Five neutrons in the 0i13/2 shell with a quadrupole force: bounds on the lowest I = 7/2 level

Five neutrons occupy one j = 13/2 orbit, a finite basis of 14 states. In MeV,
H = −n₀ − 0.82 n₂ − 0.44 n₄ + 0.02 n₆ + 0.41 n₈ + 0.48 n₁₀ − 0.05 n₁₂,
where n_J counts the pairs of angular momentum J = 0, 2, …, 12. The pair energies are those of a pure quadrupole–quadrupole attraction, rounded. Bound E, the lowest of the five levels with total spin I = 7/2.

Bounds are rounded outwards (lower ones down, upper ones up), and the certificate's collected terms down. Gaps and percentages come from the printed numbers.

⟨H⟩ depends only on the mean n_J ≥ 0, so minimizing it under any conditions that every state obeys bounds E from below. There are 5·4/2 = 10 pairs, so E ≥ 10·(−1) = −10. Written as a sum over pairs, I² fixes X = 6 n₂ + 20 n₄ + 42 n₆ + 72 n₈ + 110 n₁₀ + 156 n₁₂ at I(I + 1) + 5·3·j(j + 1) = 63/4 + 2925/4 = 747. These sum rules give −5.46, at n₀ = 271/52 and n₁₂ = 249/52.

The square of the rank-k multipole operator (k = 2, …, 13) can't be negative. Recoupled into pairs, it is G_k = 5 + 2 Σ R_k(J) n_J ≥ 0, with R_k(J) = −14{13/2 13/2 J; 13/2 13/2 k} (a 6j symbol). With v particles unpaired (the seniority), the quasi-spin Casimir gives n₀ = (5 − v)(11 − v)/28. The levels divide into 1 with v = 3 and 4 with v = 5, so n₀ ≤ 4/7.

Of these 13 inequalities the minimum violates seven. Each step imposes the violated one that raises the bound most. Only the closest runners-up are named, and bounds come from the unrounded minima.
1. G₃ = 5 − (48620 n₀ + 31603 n₂ + 2105 n₄ − 19994 n₆ − 16654 n₈ + 10725 n₁₀ + 17303 n₁₂)/24310 is −8.83 there. Imposing G₃ ≥ 0 gives E ≥ −3.27, at n₂ ≈ 1.27, n₄ ≈ 4.58 and n₁₂ ≈ 4.15. In its place, G₁₃ (which was −5.4) would give −3.79, G₅ (which was −9.3) would give −4.46 and n₀ ≤ 4/7 would give −4.76.
2. G₄ = 5 + (7956 n₀ + 3519 n₂ − 2263 n₄ − 3006 n₆ + 1494 n₈ + 2349 n₁₀ − 3861 n₁₂)/3978 is −0.51 there. Imposing G₄ ≥ 0 gives E ≥ −3.21, at n₀ ≈ 0.930, n₄ ≈ 4.71, n₆ ≈ 0.243 and n₁₂ ≈ 4.12. In its place, G₆ (which was −0.53) would give −3.26.
3. Imposing n₀ ≤ 4/7 gives E ≥ −3.20, at n₀ = 4/7, n₂ ≈ 0.646, n₄ ≈ 4.32, n₆ ≈ 0.349 and n₁₂ ≈ 4.12. In its place, G₉ (which was −0.42) would give −3.21.
Now all 13 hold. For a certificate, subtract the conditions with rounded multipliers, collect terms, and give all 10 pairs the lowest coefficient:
H ≥ H − 0.4085 G₃ − 0.1289 G₄ − 0.007124 (4/7 − n₀) − 0.005126 (X − 747)
≥ 1.1380 − 0.4337 n₀ − 0.4338 n₂ − 0.4339 n₄ − 0.4339 n₆ − 0.2874 n₈ + 0.0202 n₁₀ − 0.4338 n₁₂
≥ 1.1380 − 10·0.4339 ≥ −3.21. The unrounded certificate, which isn't printed, proves the stronger −3.20.
Leaving out one group at a time, the linear program falls to −4.76 without the odd-rank G_k, to −3.27 without the even-rank G_k and to −3.21 without seniority.

Trial states in this sector bound E from above. The one of seniority 3, with n_J ≈ 0.57, 0.59, 1.49, 1.25, 1.69, 3.24, 1.18, gives E ≤ 0.51. The best I = 7/2 vector in 93 determinants (30 ms), with n_J ≈ 0.09, 1.52, 1.80, 1.02, 1.91, 1.11, 2.56, gives E ≤ −0.91. (A state of greatest G₂ does as well, to two decimals.) The best vector's excess of 2.30 MeV over −3.21 comes from the certificate's terms (multiplier times value in the unrounded state), led by 0.4085·2.53 for G₃ (45%), 0.4541·1.11 for n₁₀ (22%), 0.1289·3.61 for G₄ (20%) and 0.1465·1.91 for n₈ (12%). The other 1% is rounding and smaller terms.

For O of the form a†a†a† (T1) or a†a†a (T2), the three-body terms of O†O + OO† ≥ 0 cancel, which leaves 34 matrix conditions on the n_J, of size ≤ 7. Step 3 violates 17, above all T2 at rank 19/2. That one implies 35 n₀ − 10 n₂ − 28 n₄ + 47 n₆ + 87 n₈ + 48 n₁₀ − 22 n₁₂ ≥ 0, where step 3 has −182, and this cut alone gives −2.94. With all 34, a minimum (uncertified) has n_J ≈ 0.57, 1.35, 1.95, 1.59, 0.57, 0.61, 3.37.
conditions | E ≥ | gap | time
sum rules | −5.46 | 271% | <1 ms
linear program | −3.20 | 136% | 1 ms
+ T1 | −2.97 | 123% | 10 ms
+ T2 | −2.15 | 74% | 40 ms
Gaps to the upper bound are shares of the 1.68 MeV of binding below 0.77, the mean energy of all states. So −2.15 ≤ E ≤ −0.91 MeV, with the lower bound from the T2 row, whose own certificate isn't printed.

Adding ⟨H⟩ ≤ −0.91 and extremizing each n_J encloses its mean in the true lowest state.
J | linear program | + T1, T2
0 | 0.00 to 0.58 | 0.00 to 0.58
2 | 0.00 to 3.52 | 0.00 to 2.63
4 | 0.00 to 5.18 | 0.00 to 3.61
6 | 0.00 to 5.32 | 0.00 to 4.24
8 | 0.00 to 3.87 | 0.00 to 3.16
10 | 0.00 to 3.65 | 0.05 to 2.91
12 | 1.76 to 4.12 | 2.04 to 3.38